A sum of squares for spinless fermions on a graph of six sites and eight bonds

The c are fermion operators, and n = c†c. There are N particles. Enclose the lowest eigenvalue E₀ of
  H = 3n₁n₂ + 3n₂n₃ − 2n₂n₄ − 2n₂n₅ − 2n₂n₆ + 3n₄n₅ + 3n₄n₆ + 3n₅n₆ − (c†₁c₂ + c†₂c₃ + c†₂c₄ + c†₂c₅ + c†₂c₆ − 2c†₄c₅ − 2c†₄c₆ − 2c†₅c₆ + h.c.); N = 2

Bounds are rounded outwards (lower ones down, upper ones up). Unless stated otherwise, percentages come from the rounded numbers as printed.

The aim is to write the energy as a constant plus squares A†A, whose means cannot be negative. H is unchanged by complex conjugation and the site permutations (4 5 6), (1 3) and (4 5). Average the ground state over the group that these generate, and write ≃ between operators that then have equal means. Then H ≃ −4c†₁c₂ − 6c†₂c₄ + 12c†₄c₅ + 6n₁n₂ − 6n₂n₄ + 9n₄n₅. Take
  A₁ = n₂c₃ + 5n₂c₄ + 5n₂c₅ + 5n₂c₆
    A₁†A₁ = n₂n₃ + 25n₂n₄ + 25n₂n₅ + 25n₂n₆ + (5n₂c†₃c₄ + 5n₂c†₃c₅ + 5n₂c†₃c₆ + 25n₂c†₄c₅ + 25n₂c†₄c₆ + 25n₂c†₅c₆ + h.c.) ≃ n₁n₂ + 75n₂n₄ + 30n₂c†₁c₄ + 150n₂c†₄c₅
  A₂ = 2 + 6n₂ − 6n₄ − 13n₅ − 4n₆ + 2c†₁c₂ − 3c†₂c₁ + c†₃c₂ + c†₄c₂ + 4c†₅c₂ − 7c†₅c₄ − 8c†₅c₆ + 2c†₆c₄ + c†₆c₅ (a G condition, as squares of one-body operators are called)
    A₂†A₂ = 4 + 9n₁ + 82n₂ + 65n₄ + 118n₅ + 64n₆ − 13n₁n₂ − n₂n₃ − 73n₂n₄ − 172n₂n₅ − 48n₂n₆ + 107n₄n₅ + 44n₄n₆ + 39n₅n₆ − (20c†₁c₂ − 2c†₂c₃ + 32c†₂c₄ + 44c†₂c₅ + 32c†₂c₆ − 79c†₄c₅ − 52c†₄c₆ − 86c†₅c₆ + 2n₂c†₁c₃ + 2n₂c†₁c₄ + 8n₂c†₁c₅ + n₂c†₃c₄ + 4n₂c†₃c₅ + 46n₂c†₄c₅ − 12n₂c†₄c₆ + 42n₂c†₅c₆ − 6n₄c†₁c₂ + 6n₄c†₂c₃ + 24n₄c†₂c₅ − 56n₄c†₅c₆ − 13n₅c†₁c₂ + 13n₅c†₂c₃ − 15n₅c†₂c₄ − 32n₅c†₂c₆ + 82n₅c†₄c₆ − 4n₆c†₁c₂ + 4n₆c†₂c₃ + 4n₆c†₂c₄ + 16n₆c†₂c₅ − 26n₆c†₄c₅ + 14c†₁c†₄c₅c₂ − 4c†₁c†₄c₆c₂ − 21c†₁c†₅c₄c₂ − 26c†₁c†₅c₆c₂ + 6c†₁c†₆c₄c₂ + 19c†₁c†₆c₅c₂ + 7c†₂c†₅c₄c₃ + 8c†₂c†₅c₆c₃ + 8c†₂c†₅c₆c₄ − 2c†₂c†₆c₄c₃ − c†₂c†₆c₅c₃ + 7c†₂c†₆c₅c₄ + h.c.) ≃ 4 + 9n₁ + 82n₂ + 247n₄ − 36c†₁c₂ − 216c†₂c₄ + 434c†₄c₅ − 14n₁n₂ − 293n₂n₄ + 190n₄n₅ − 4n₂c†₁c₃ − 30n₂c†₁c₄ − 152n₂c†₄c₅ + 6n₄c†₂c₅
  A₃ = 3n₁ − c†₁c₂ (a G condition)
    A₃†A₃ = 9n₁ + n₂ − n₁n₂ − (3c†₁c₂ + h.c.) ≃ 9n₁ + n₂ − 6c†₁c₂ − n₁n₂
  (Σn − 2) ≃ −2 + 2n₁ + n₂ + 3n₄, whose mean is 0
Let W = A₁†A₁ + A₂†A₂ + 17A₃†A₃ − 82(Σn − 2), and compare it with the energy term by term:
operator | coefficient in W | in 36H
c†₁c₂ | −36 + 17·(−6) = −138 | −144
c†₂c₄ | −216 | −216
c†₄c₅ | 434 | 432
n₁n₂ | 1 − 14 + 17·(−1) = −30 | 216
n₂n₄ | 75 − 293 = −218 | −216
n₄n₅ | 190 | 324
n₂c†₁c₄ | 30 − 30 = 0 | 0
n₂c†₄c₅ | 150 − 152 = −2 | 0
n₂ | 82 + 17 − 82 = 17 | 0
n₄ | 247 − 82·3 = 1 | 0
n₄c†₂c₅ | 6 | 0
n₂c†₁c₃ | −4 | 0
n₁ | 9 + 17·9 − 82·2 = −2 | 0
1 | 4 − 82·(−2) = 168 | 0
So 36H ≃ W − 168 + 2n₁ − 17n₂ − n₄ − 6c†₁c₂ − 2c†₄c₅ + 246n₁n₂ + 2n₂n₄ + 134n₄n₅ + 4n₂c†₁c₃ + 2n₂c†₄c₅ − 6n₄c†₂c₅. As ⟨W⟩ ≥ 0 and products of n's have means in [0, 1] and the other terms in [−½, ½], E₀ ≥ (−168 − 17 − 1 − 3 − 1 − 2 − 1 − 3)/36 = −49/9 ≥ −5.4445.

For an upper bound, take the state (unnormalized; a ket lists its sites' occupations, and its own creation operators stand in the order of those sites):
  2|100100⟩ − |100010⟩ − |100001⟩ + 6|010100⟩ − 4|010010⟩ − 2|010001⟩ + 2|001100⟩ − |001010⟩ − |001001⟩ − |000110⟩ − |000101⟩ on sites 1, 2, 3, 4, 5 and 6, with ⟨c†₁c₂⟩ = ⟨c†₂c₃⟩ = 9/35, ⟨c†₂c₄⟩ = ⟨c†₂c₅⟩ = ⟨c†₂c₆⟩ = 3/35, ⟨c†₄c₅⟩ = −2/5, ⟨c†₄c₆⟩ = −8/35, ⟨c†₅c₆⟩ = 11/70, ⟨n₁n₂⟩ = ⟨n₂n₃⟩ = ⟨n₅n₆⟩ = 0, ⟨n₂n₄⟩ = 18/35, ⟨n₂n₅⟩ = 8/35, ⟨n₂n₆⟩ = 2/35, ⟨n₄n₅⟩ = ⟨n₄n₆⟩ = 1/70
This gives −4·(9/35) − 6·(3/35) + 4·(−2/5) + 4·(−8/35) + 4·(11/70) = −24/7 from the hopping and −2·(18/35) − 2·(8/35) − 2·(2/35) + 6·(1/70) = −53/35 from the interaction. So ⟨H⟩ = −173/35 ≤ −4.9428.

Hence −5.4445 ≤ E₀ ≤ −4.9428, a gap of 15% of the energy that the trial state gains by hopping (3.429). Numerically (uncertified) E₀ ≈ −4.9734, so the lower bound has 94% of the slack. Of the unrounded lower bound's slack in the ground state, in shares rounded to add up, the squares in turn hold 0%, 17%, under 1%, and the leftover terms 83%.